Quantum bond vibrations in a C₂₀H₁₄ skeleton with three six-membered rings and one eight-membered ring

In a Su–Schrieffer–Heeger model without Coulomb terms, 20 π electrons in all, each of spin ½, move on 20 carbon atoms, bonded along 1–2–3–4–5–6–7–8–9–10–11–12–13–14–15–16–1, 4–15, 6–11, 8–20–19–18–17–9. The one-electron matrix h has −t on each of the 23 bonds, and each t is the coordinate of its own untruncated oscillator, with the potential (t − 1)²/κ and the quantum ω. In units of an unstrained bond's hopping, κ = 1 and ω = 0.2. Enclose the ground energy E, counted from the free oscillators' zero-point energy.

Bounds are rounded outwards (lower ones down, upper ones up), and both terms of a bond's energy are rounded so as to lower it. The tables' gaps come from the printed numbers.

At t = 1, det(x + h) = x²⁰ − 23x¹⁸ + 221x¹⁶ − 1161x¹⁴ + 3666x¹² − 7196x¹⁰ + 8746x⁸ − 6305x⁶ + 2419x⁴ − 370x² + 1. The occupied Hückel levels are −2.432, −2.223, −1.865, −1.613, −1.382, −1.241, −1.158, −0.933, −0.633, −0.052, which give −27.064. A Lewis structure that doubles 1–16, 2–3, 4–5, 6–7, 8–20, 9–17, 10–11, 12–13, 14–15, 18–19, at t = 2, gives E ≤ −10·3 = −30.

At any geometry the electrons' energy is at least −tr|X|, with X = h − μ, and tr|X| ≤ tr(A + XA⁻¹X)/2 for every matrix A > 0. That is quadratic in the t's, so H lies above a set of softened harmonic oscillators. For μ = 0 and a diagonal A, each atom adds −A/2. A bond gains −ct², with c the mean of 1/A on its two atoms, and its ground energy is −c/(1 − κc) + (ω/2)(√(1 − κc) − 1).
A = 2.5, as in McClelland's bound, gives E ≥ −20·1.25 − 23(0.6667 + 0.0226) = −40.8539. Better, take A = 2.4 on the 14 atoms with two bonds and 2.8 on the six atoms with three bonds:
eight bonds of type 2–2: c = 5/12, 1 − κc = 7/12, energy −0.7143 − 0.0237
twelve bonds of type 2–3: c = 65/168, 1 − κc = 103/168, energy −0.6311 − 0.0217
three bonds of type 3–3: c = 5/14, 1 − κc = 9/14, energy −0.5556 − 0.0199
So E ≥ −(14·2.4 + 6·2.8)/2 − 8·0.738 − 12·0.6528 − 3·0.5755 = −40.6641.

From above, relaxing the bonds to t = 1 + κp, with p the bond order, moves the levels to −3.80, −3.48, −2.95, −2.62, −2.25, −2.02, −1.84, −1.55, −1.10, −0.42, at an elastic cost of 8.607. From the unrounded levels, that determinant gives E ≤ −35.473, and mixing in states with one phonon and one electron–hole pair gives E ≤ −35.648 (50 ms). The unrounded levels' HOMO–LUMO gap goes from 0.105 to 0.837. The tables give upper minus lower bound relative to the upper bound's gain over Hückel, here 8.584. The choice A = |X|, with μ at the Fermi level, makes the inequality exact at one geometry. At the relaxed one its diagonal is 2.16, 2.17, 2.12, 2.43, 1.91, 2.45, 2.04, 2.48, 2.47, 2.06, 2.43, 2.03, 2.17, 1.95, 2.41, 2.13, 2.14, 2.20, 2.20, 2.14. The first two rows are worked above, and the last bound is a separate certificate with a full matrix A.
A | E ≥ | gap
a number | −40.8539 | 61%
by number of bonds | −40.6641 | 58%
|X| with every t ≈ 1.58 | no bound: the oscillators are unstable | undefined
|X| at the relaxed geometry | no bound: the oscillators are unstable | undefined
optimized (20 ms) | −36.463 | 9.5%

The optimized A leaves frequencies of 0.23 to 0.80 times ω. Against the determinant it loses 0.990, 11% of that in the potential's minimum and 89% in zero-point energy, while the phonon admixture gains 0.175. Uncertified:
bonds | Hückel p | relaxed t | mean t in the lower bound
1–2 | 0.56 | 1.42 | 1.55
1–16, 2–3 | 0.75 | 1.85 | 1.72
3–4 | 0.51 | 1.40 | 1.52
4–5 | 0.67 | 1.80 | 1.59
4–15 | 0.41 | 1.33 | 1.44
5–6 | 0.44 | 1.35 | 1.50
6–7 | 0.69 | 1.75 | 1.64
6–11 | 0.47 | 1.46 | 1.41
7–8 | 0.50 | 1.49 | 1.54
8–9 | 0.52 | 1.56 | 1.51
8–20, 9–17 | 0.59 | 1.56 | 1.53
9–10 | 0.50 | 1.48 | 1.53
10–11 | 0.71 | 1.76 | 1.67
11–12 | 0.41 | 1.31 | 1.45
12–13 | 0.76 | 1.87 | 1.68
13–14 | 0.53 | 1.40 | 1.59
14–15 | 0.64 | 1.78 | 1.55
15–16 | 0.52 | 1.41 | 1.54
17–18, 19–20 | 0.68 | 1.73 | 1.73
18–19 | 0.64 | 1.59 | 1.56

one change | range of relaxed t | E ≥, relaxed A | E ≥, optimized A | E ≤ | gap
ω = 0.03 | as above | unstable | −35.680 | −35.502 | 2.1%
ω = 0.3 | as above | unstable | −36.888 | −35.724 | 13%
ω = 0.5 | as above | unstable | −37.678 | −35.859 | 21%
ω = 1 | as above | unstable | −39.452 | −36.130 | 37%
κ = 0.1 | 1.04 to 1.08 | −28.134 | −28.085 | −27.917 | 20%
κ = 0.2 | 1.08 to 1.16 | −29.151 | −29.053 | −28.770 | 17%
κ = 0.3 | 1.11 to 1.24 | −30.141 | −30.001 | −29.624 | 15%
κ = 1.2 | 1.36 to 2.06 | unstable | −38.291 | −37.395 | 8.7%
κ = 1.5 | 1.42 to 2.35 | unstable | −41.037 | −40.039 | 7.7%